Onsager's lower bound for Ts¹²⁺

The tennessine ion Ts¹²⁺ has 105 electrons and a fixed nucleus, with H = Σᵢ(−½∇ᵢ² − 117/rᵢ) + W (continuum, nonrelativistic, atomic units), where W sums 1/rᵢⱼ over 5460 pairs. Bound its lowest energy E by replacing W with a one-electron potential.

Bounds are rounded outwards (lower ones down, upper ones up). Gaps and percentages come from the printed numbers.

The Hartree–Fock determinant [Rn] 5f¹⁴ 6d⁵ ⁶S gives E ≤ −45363. Its repulsion, 15952, is a spherical Hartree energy of 16583 less X = 631 for exchange and self-interaction. Dropping W leaves hydrogenic shells with 2, 8, 18, 32 and 45 electrons, so E ≥ −117²(2/2 + 8/8 + 18/18 + 32/32 + 45/50) ≥ −67077.

Smear each electron into a unit cloud ∝ exp(−|x − xᵢ|²/s²). By Newton's theorem two clouds repel by at most 1/rᵢⱼ, and the 105 clouds minus any screening charge σ have positive Coulomb energy, a square that we drop. If σ is a sum of Gaussians with charges q and radii a,

W ≥ Σᵢu(rᵢ) − D,  u(r) = Σq erf(r/√(a² + s²))/r − 1/(√(2π)s),  D = ΣΣqq′/√(π(a² + a′²)).

The electrons are now independent, so E is at least the sum of the 105 lowest levels of −½∇² − 117/r + u, less D. One Gaussian, with q = 80.6, a = 0.18 and s = 0.045, makes u = 80.6 erf(r/√0.034425)/r − 1/(0.045√(2π)) and D = 80.6²/(0.18√(2π)) ≤ 14398.19. Sturm counts bound the levels from below, per electron: 1s² −6364.24, 2s² −1243.89, 2p⁶ −1239.95, 3s² −342.93, 3p⁶ −335.66, 3d¹⁰ −320.29, 4s² −112.15, 4p⁶ −105.54, 4d¹⁰ −91.23, 4f¹⁴ −66.15, 5s² −60.04, 5p⁶ −57.16, 5d¹⁰ −51.39, 5f¹⁴ −42.86, 6s² −39.96, 6p⁶ −38.51, 6d⁵ −35.64, so E ≥ −33320.78 − 14398.19 ≥ −47719.

Mean radii run from 0.013 to 1.2, so let each electron take, at each r, the allowed s that makes u largest. Each row refits the parameters (the first four rows start from the later ones), and its gap is measured from −45363.

Gaussians in σ | total charge | allowed widths | E ≥ | gap | gap/X | seconds
1 | 80.6 | 0.045 | −47719 | 2356 | 3.73 | 0.6
6 | 105.17 | 0.036 | −46728 | 1365 | 2.16 | 0.6
6 | 104.83 | 0.021, 0.077 | −46238 | 875 | 1.39 | 0.8
6 | 105.2 | 0.016, 0.043, 0.13 | −46106 | 743 | 1.18 | 1
1 | 79.3 | all | −47311 | 1948 | 3.09 | 0.4
2 | 96.6 | all | −46171 | 808 | 1.28 | 0.5
3 | 102.1 | all | −46003 | 640 | 1.01 | 1
4 | 103.3 | all | −45983 | 620 | 0.983 | 2
5 | 104.5 | all | −45979 | 616 | 0.976 | 2
6 | 104.9 | all | −45978 | 615 | 0.975 | 2

Of the first row's gap, more Gaussians alone remove 42%, free widths alone 17%, and both 74%.

With the single width 0.036, (q, a) = (0.77, 0.03), (3.5, 0.046), (13, 0.069), (33.3, 0.17), (34.8, 0.43), (19.8, 0.88) gives D ≤ 15845.51 and, per electron, the lower bounds 1s² −6253.09, 2s² −1168.68, 2p⁶ −1155.19, 3s² −326.92, 3p⁶ −314.91, 3d¹⁰ −287.78, 4s² −105.10, 4p⁶ −98.43, 4d¹⁰ −84.46, 4f¹⁴ −63.40, 5s² −39.25, 5p⁶ −36.18, 5d¹⁰ −30.17, 5f¹⁴ −22.11, 6s² −20.73, 6p⁶ −19.58, 6d⁵ −17.53, so E ≥ −30882.17 − 15845.51 ≥ −46728.

The last row's (q, a) = (1.5, 0.012), (4.7, 0.031), (12.5, 0.073), (31.3, 0.17), (36.9, 0.43), (18, 0.88) gives D ≤ 16457.05 (the unrounded sum of self-energies near 74.8, 284, 854, 2299, 1263, 147 and cross terms near 239, 286, 311, 145, 34.6, 836, 961, 454, 108, 2386, 1193, 288, 2819, 709, 765). At a few radii, with one term for each Gaussian and the smeared electron's self-energy last, adding the terms as rounded:

r | best s | u(r) | screened charge 117 − ru
0.01 | 0.0093 | 97 + 159 + 190 + 207 + 97 + 23 − 43 = 730 | 109.7
0.03 | 0.015 | 49 + 123 + 180 + 205 + 97 + 23 − 27 = 650 | 97.5
0.1 | 0.033 | 15.0 + 46.9 + 115.3 + 183.4 + 94.8 + 23.0 − 12.1 = 466.3 | 70.4
0.3 | 0.081 | 5.0 + 15.7 + 41.7 + 101.8 + 82.1 + 22.1 − 4.9 = 263.5 | 38.0
1 | 0.29 | 1.50 + 4.70 + 12.50 + 31.30 + 36.66 + 15.72 − 1.38 = 101.00 | 16.0
3 | 1.2 | 0.50 + 1.57 + 4.16 + 10.43 + 12.29 + 5.97 − 0.33 = 34.59 | 13.2

Its lowest levels, beside those of the bare nucleus:

subshell | electrons | −117²/2n² | level ≥ | running sum
1s | 2 | −6845 | −6126.90 | −12253.80
2s | 2 | −1711 | −1129.46 | −14512.72
2p | 6 | −1711 | −1103.63 | −21134.50
3s | 2 | −761 | −317.39 | −21769.28
3p | 6 | −761 | −303.60 | −23590.88
3d | 10 | −761 | −277.19 | −26362.78
4s | 2 | −428 | −98.80 | −26560.38
4p | 6 | −428 | −91.79 | −27111.12
4d | 10 | −428 | −78.40 | −27895.12
4f | 14 | −428 | −59.39 | −28726.58
5s | 2 | −274 | −31.71 | −28790.00
5p | 6 | −274 | −28.51 | −28961.06
5d | 10 | −274 | −22.55 | −29186.56
5f | 14 | −274 | −14.67 | −29391.94
6s | 2 | −190 | −11.78 | −29415.50
6p | 6 | −190 | −10.52 | −29478.62
6d | 5 | −190 | −8.30 | −29520.12

So E ≥ −29520.12 − 16457.05 ≥ −45978, and the gap of 615 is 1.4% of the upper bound's size and 3.9% of the repulsion. Deleting each Gaussian in turn, without refitting, costs 72, 364, 1337, 3696, 1790 and 171.

Evaluating each step in the determinant splits the gap (uncertified):

source | first row | last row
smearing | 862 | 266
square: clouds about their mean | 536 | 343
square: that mean minus σ | 840 | 2
the rest: orbital relaxation, mesh and rounding | 118 | 4

The hole energy, u minus the potential of σ, stands in for exchange. Per electron:

orbital | ⟨r⟩ | s there | exchange | hole energy | ratio
1s | 0.013 | 0.010 | −41.5 | −63.2 | 1.5
2s | 0.054 | 0.022 | −17.7 | −30.6 | 1.7
2p | 0.045 | 0.019 | −17.7 | −34.0 | 1.9
3s | 0.13 | 0.039 | −9.50 | −17.1 | 1.8
3p | 0.12 | 0.037 | −9.38 | −18.0 | 1.9
3d | 0.11 | 0.035 | −9.28 | −19.1 | 2.1
4s | 0.27 | 0.073 | −5.26 | −9.64 | 1.8
4p | 0.26 | 0.070 | −5.11 | −9.88 | 1.9
4d | 0.25 | 0.067 | −4.87 | −10.1 | 2.1
4f | 0.23 | 0.062 | −4.53 | −10.3 | 2.3
5s | 0.52 | 0.14 | −2.86 | −5.26 | 1.8
5p | 0.53 | 0.14 | −2.71 | −5.21 | 1.9
5d | 0.55 | 0.15 | −2.40 | −5.00 | 2.1
5f | 0.60 | 0.16 | −1.88 | −4.54 | 2.4
6s | 1.0 | 0.29 | −1.17 | −2.44 | 2.1
6p | 1.1 | 0.33 | −1.02 | −2.31 | 2.3
6d | 1.2 | 0.37 | −0.884 | −2.02 | 2.3

Summed over the determinant's electrons, hole energies overshoot exchange by 43, 124, 165, 170, 83 and 16 in shells n = 1, 2, 3, 4, 5 and 6. The gap is 79 times the 6d orbital's binding energy, 7.80, far too coarse for ionization energies.